Building the Kantorovich potential of six electrons on 11 sites of a square lattice

A finite lattice model has six electrons, at most one per site. The sites are A (0,0), B (1,0), C (0,1), D (1,1), E (3,1), F (0,2), G (1,2), H (2,2), J (3,2), K (0,3), L (1,3):

  A B
  C D   E
  F G H J
  K L

The gate-screened pair energy 100(1/r − 1/√(r² + 4)) is rounded to w = 55, 30, 15, 11, 6, 6, 5, 3 at squared distances r² = 1, 2, 4, 5, 8, 9, 10, 13. The mean occupations are ρ = A 0.3, B 0.5, C 0.7, D 0.9, E 0.2, F 0.7, G 0.9, H 0.8, J 0.2, K 0.3, L 0.5. A plan is a mixture of configurations (lists of occupied sites) with these means, and V is the least mean repulsion of any plan. No quantum state with these occupations has less.

The pair energies are
   B  C  D  E  F  G  H  J  K  L
A 55 55 30  5 15 11  6  3  6  5
B    30 55 11 11 15 11  6  5  6
C       55  6 55 30 11  5 15 11
D          15 30 55 30 11 11 15
E              5 11 30 55  3  6
F                55 15  6 55 30
G                   55 15 30 55
H                      55 11 30
J                          5 11
K                            55

Given any potential u on the sites, call a configuration's repulsion minus its sum of u its net energy. If c is the lowest of the 462 net energies, averaging gives V ≥ c + Σ u_i ρ_i. Start from the potential of ρ less the one unit of charge nearest the site (its own first), rounded: u = A 86, B 97, C 151, D 180, E 48, F 154, G 200, H 126, J 53, K 90, L 113. The lowest is ADEFHL, with c = 267 − 86 − 180 − 48 − 154 − 126 − 113 = −440, so V ≥ −440 + 834.3 = 394.3.

If every lowest configuration has at most k electrons in a set S, but ρ(S) > k, raising u on S by δ gains δ(ρ(S) − k), until a fuller configuration ties. Each step scans many sets for an S with a large gain. It lists the configurations that are lowest, then one that ties with them soonest and its present net energy.
1. S = CDFGH has ρ = 4 but gets 3 from ADEFHL. CDEFHL has 4 there, at 344 − 151 − 180 − 48 − 154 − 126 − 113 = −428, so δ = 12. Now u = (86, 97, 163, 192, 48, 166, 212, 138, 53, 90, 113), c = −476, V ≥ 406.3.
2. S = CDFG has ρ = 3.2 but gets at most 3 from ADEFHL, CDEFHL. CDEFGH has 4 there, at 458 − 163 − 192 − 48 − 166 − 212 − 138 = −461, so δ = 15. Now u = (86, 97, 178, 207, 48, 181, 227, 138, 53, 90, 113), c = −521, V ≥ 409.3.
3. S = BGHL has ρ = 2.7 but gets 2 from CDEFGH, CDEFHL. BCDFHL has 3 there, at 395 − 97 − 178 − 207 − 181 − 138 − 113 = −519, so δ = 2. Now u = (86, 99, 178, 207, 48, 181, 229, 140, 53, 90, 115), c = −525, V ≥ 410.7.
4. S = AGHKL has ρ = 2.8 but gets 2 from BCDFHL, CDEFGH, CDEFHL. ADFGJL has 3 there, at 347 − 86 − 207 − 181 − 229 − 53 − 115 = −524, so δ = 1. Now u = (87, 99, 178, 207, 48, 181, 230, 141, 53, 91, 116), c = −527, V ≥ 411.5.
5. S = GHL has ρ = 2.2 but gets 2 from ADFGJL, BCDFHL, BCDGHK, CDEFGH, CDEFHL, CDEGHK. ADFGHL has 3 there, at 437 − 87 − 207 − 181 − 230 − 141 − 116 = −525, so δ = 2. Now u = (87, 99, 178, 207, 48, 181, 232, 143, 53, 91, 118), c = −531, V ≥ 411.9.

The lowest configurations can now be mixed into ρ, and such a plan attains the bound:
probability | configuration | repulsion | sum of u
0.3 | BCDGHK | 419 | 950
0.2 | ADFGJL | 347 | 878
0.2 | CDEFGH | 458 | 989
0.1 | ADFGHL | 437 | 968
0.1 | BCDFHL | 395 | 926
0.1 | BCFGHL | 420 | 951
Hence V = 0.3·419 + 0.2·347 + 0.2·458 + 0.1·437 + 0.1·395 + 0.1·420 = 411.9, which is 58.82 below the mean field, Σ_{i<j} w_ij ρ_i ρ_j = 470.72. Relative to that 58.82, the gap was 30% initially, 9.5% after step 1, 2.0% after step 3 and 0.68% after step 4.

Since c doesn't depend on ρ, the same u is a tangent bound for every other density:
charge moved | tangent bound | exact | an optimal plan
0.1 from F to H | 411.9 − 0.1·38 = 408.1 | 411.9 | 0.3 BCDGHK + 0.1 ADFGHJ + 0.1 ADFGHL + 0.1 ADFGJL + 0.1 BCDGHL + 0.1 BCFGHL + 0.1 CDEFGH + 0.1 CDEFHL
0.3 from C to K | 411.9 − 0.3·87 = 385.8 | 396.4 | 0.2 ADFGJL + 0.2 BDFGHK + 0.2 CDEGHK + 0.1 ADFGHL + 0.1 BCDGHK + 0.1 BCFGHL + 0.1 BDFHKL
0.4 from F to K | 411.9 − 0.4·90 = 375.9 | 384.4 | 0.4 BCDGHK + 0.1 ADEFHL + 0.1 ADFGHL + 0.1 ADFGJL + 0.1 BCGHKL + 0.1 CDEGHK + 0.1 CDGJKL
0.6 from F to A | 411.9 − 0.6·94 = 355.5 | 391.9 | 0.2 ABDGHK + 0.2 ACDEGH + 0.2 ACDGJL + 0.1 ABCGHL + 0.1 ABDFHL + 0.1 ACDGHL + 0.1 BCDGHK